Extended Bose–Hubbard model on the square lattice at filling 1/2

Each site of the infinite square lattice holds any number of bosons, n = b†b. A site has 4 neighbours.
H = −Σ_⟨ij⟩ K_ij + ½ Σ_⟨ij⟩ n_i n_j + Σ u_i, with K_ij = b_i†b_j + h.c. and u = 2n(n − 1).
Bound e, the lowest energy per site at mean density ⟨n⟩ = 1/2.

Bounds and percentage ranges are rounded outwards (lower ends down, upper ends up). Gaps and other percentages come from the printed numbers.

Anderson's bound writes H as a sum of overlapping cluster Hamiltonians h, each at least its lowest level. A chemical potential handles the density: replacing u by v = u + 1.1n shifts e by 0.55. Each h conserves N = Σ n, so small N can be diagonalized (levels at or near the minimum are rounded down, to certified floors). For the tail of large N, h is bounded by a sum of one-site floors, since ±K_ij ≤ n_i + n_j, and n_i n_j ≥ 0.
A bond has h = −K₁₂ + ½n₁n₂ + ¼(v₁ + v₂). On |1, 1⟩, |2, 0⟩ (symmetrized) it is [1.05, −2; −2, 1.55]. For N = 0…4 the lowest levels are 0, −0.7251, −0.716, 0.034, 1.525. For whole n the floor is 0.5n² − 1.225n ≥ n − 2.45 on each end, so h ≥ N − 4.9, which is at least 0.1 from N = 5 on. So e ≥ −0.55 + 2 × (−0.7251) ≥ −2.001.

For the star of bonds around a site, let h be 0.59u + 0.96n at the centre, plus the mean of 0.41u + 0.93n − 2K + n n_centre over its 4 neighbours. For N = 0…5 the lowest levels are 0, −0.468, −0.6446, −0.6441, −0.501, −0.227, and none is below 0.173 from there to N = 10. For whole n the floor is 1.18n² − 2.22n ≥ 0.6n − 1.64 on the centre and 0.205n² − 0.4725n ≥ 0.6n − 1.3725 on each of 4 tips, so h ≥ 0.6N − 7.13, which is at least −0.53 from N = 11 on. The stars add up to H with u replaced by u + 1.89n, so e ≥ −0.945 − 0.6446 ≥ −1.590.

Trial states bound e from above. The best Gutzwiller product of one-site states that was found has probabilities P(0), P(1), … ≈ 0.561, 0.381, 0.055, 0.003, <0.001, … with |⟨b⟩| = 0.69. From its unrounded amplitudes, on-site energy 0.255, neighbours' interaction 0.25 and hopping −1.902 give e ≤ −1.397. Products of clusters of 2 sites, holding 1/4 of the bonds, give −1.409. Those of 4 sites, holding 1/2 of the bonds, give −1.424.

In the table, a cluster's bonds first have equal weights within a class, each with its share of its ends. Then each u, n, K_ij and n_i n_j gets its own weight. The chemical potential is optimized for every entry. Sectors up to the listed N are certified one by one, on symmetric states, which hold the lowest level by Perron–Frobenius. A double star is a bond and every bond that touches it. Gaps from the reweighted bounds to −1.424 are relative to T = 1.89, the size of the hopping energy in the cluster product.
clusters | sites | N ≤ | states in the largest sector | e ≥ (equal) | e ≥ (reweighted) | gap | seconds
bonds | 2 | 24 | 13 | −2.001 | −2.001 | 31% | 0.06
4-rings | 4 | 10 | 47 | −1.684 | −1.684 | 14% | 0.04
stars | 5 | 13 | 194 | −1.593 | −1.590 | 8.8% | 0.2
two 4-rings on one bond | 6 | 15 | 3936 | −1.604 | −1.588 | 8.7% | 0.8
double stars | 8 | 24 | 71785 | −1.565 | −1.543 | 6.3% | 34

Once averaged over the lattice's symmetries, a state has the same ⟨n⟩, ⟨u⟩ and ⟨K⟩ throughout each class, and reweighting exploits that. The optimum of the equally weighted double stars has these uncertified averages:
part | averages | its best share of the class's u or K
α: 2 sites of degree 4 | ⟨n⟩ = 0.50, ⟨u⟩ = 0.207 | 0.77
β: 6 sites of degree 1 | ⟨n⟩ = 0.50, ⟨u⟩ = 0.164 | 0.23
1 bond α–α | ⟨K⟩ = 0.89 | 0.45
6 bonds α–β | ⟨K⟩ = 0.97 | 0.55
After reweighting, ⟨u⟩ = 0.196 on sites and ⟨K⟩ = 0.96 on bonds. Leaving the weights of n, of u or of the bonds unoptimized gives −1.548, −1.551 or −1.562. With all weights free, also making equivalent sites agree on every P(n) up to n = 4 adds nothing visible. At the reweighted optimum (−1.543) the 8-site cluster has N = 4, and P(n) ≈ 0.548, 0.405, 0.046, 0.001, <0.001, … on a site of degree 4, against 0.557, 0.388, 0.053, 0.002, <0.001, … in the cluster product. Thus −1.543 ≤ e ≤ −1.424, and the Gutzwiller bound is too high by 1.4% to 7.8% of T.

With the hopping scaled by s, using reweighted two 4-rings on one bond:
s | e ≥ | Gutzwiller e ≤ | its largest |⟨b⟩|
1/4 | −0.213 | −0.064 | 0.61
1/2 | −0.642 | −0.474 | 0.66
3/4 | −1.108 | −0.927 | 0.68
5/4 | −2.074 | −1.876 | 0.69
3/2 | −2.565 | −2.360 | 0.70
2 | −3.551 | −3.339 | 0.70
As e is concave in s, the true hopping energy at s = 1 is at least (−3.551 + 1.424)/1 = −2.127 and at most (−1.424 + 0.213)/0.75 < −1.614.